Relaxation rate of a birth–death process with stimulated and spontaneous emission

A count n = 0, 1, 2, … rises by one at rate b(n) = 6(n + 1) (stimulated and spontaneous emission) and falls by one at rate d(n) = 0.1n(n − 1)(n − 2) + 0.25n(n + 1) (three-body loss + recombination with an excess partner). Bound the generator's gap Δ, with no cut-off on n.

Bounds are rounded outwards (lower ones down, upper ones up), and the constant B in Hardy's inequality is rounded up. Percentages come from the printed bounds.

For any observable f, the differences f(n+1) − f(n) decay under a tridiagonal matrix whose row n is −d(n), a(n) = b(n) + d(n+1), −b(n+1). Constants drop out, so its lowest level is Δ. A positive trial vector with successive ratios v(n) gives Chen's Barta-type bound Δ ≥ inf κ(n), κ = a(n) − d(n)/v(n−1) − b(n+1)v(n).
With v = 1, κ = 0.3n² + 0.2n − 5.5, and runs −5.5, −5, −3.9, −2.2, 0.1, 3, …. Its least value is at n = 0, and gives no bound.

From π(n+1)/π(n) = b(n)/d(n+1), the equilibrium π runs 0.000030, 0.00036, 0.0029, 0.0143, 0.0464, 0.1031, 0.1650, 0.1979, 0.1841, 0.1364, 0.0822, 0.0411, 0.0173, 0.0062, …, with median 7. Hardy's inequality gives Δ ≥ 1/(4B), where B is the largest product of a tail's probability and the resistance Σ1/(πb) between it and the median. From the unrounded π, the largest on each side are 0.0000298 × 5849 for n ≤ 0 and 0.286 × 0.206 for n ≥ 9. So Δ ≥ 1/(4 × 0.175) ≥ 1.42.

To force κ ≥ x, take p(n) = b(n+1)v(n) from the pivots p(n) = a(n) − x − b(n)d(n)/p(n−1):
n | b | d | a | p at x = 5.4, rounded down | at 5.5, up
0 | 6 | 0 | 6.5 | 1.1 | 1
1 | 12 | 0.5 | 13.5 | 2.64 | 2
2 | 18 | 1.5 | 21.6 | 5.97 | 2.6
3 | 24 | 3.6 | 31.4 | 11.5 | −7.33
4 | 30 | 7.4 | 43.5 | 18.7 | –
5 | 36 | 13.5 | 58.5 | 27.1 | –
6 | 42 | 22.5 | 77 | 36.7 | –
7 | 48 | 35 | 99.6 | 48.4 | –
8 | 54 | 51.6 | 126.9 | 63.9 | –
9 | 60 | 72.9 | 159.5 | – | –
As p(8) ≥ b(9), continue with v = 1. Then κ(9 + j) − 5.4 ≥ 0.3j² + 5.6j + 15.2 ≥ 0, so Δ ≥ 5.4. The pivot −7.33 shows that a finite block has a level at or below 5.5, so Δ ≤ 5.5.

The same two tests, with x optimized:
pivots kept | tail v | Δ ≥ | Δ ≤ | width over the best upper bound | seconds
2 | 1 | none | 5.73 | – | 0.04
4 | 1 | none | 5.484 | – | 0.04
6 | 1 | 1.69 | 5.446 | 69% | 0.02
8 | 1 | 5.337 | 5.4328 | 1.8% | 0.02
10 | 1 | 5.4215 | 5.4270 | 0.10% | 0.03
12 | 1 | 5.42441 | 5.42503 | 0.011% | 0.03
14 | 1 | 5.42463 | 5.42468 | <0.001% | 0.04

So 5.42463 ≤ Δ ≤ 5.42468, a width of under 0.001% of the upper bound. Hardy reaches 26% of that bound. The test function n has ⟨b⟩/Var n ≈ 50.6/4.05, about 2.30 times that bound (uncertified).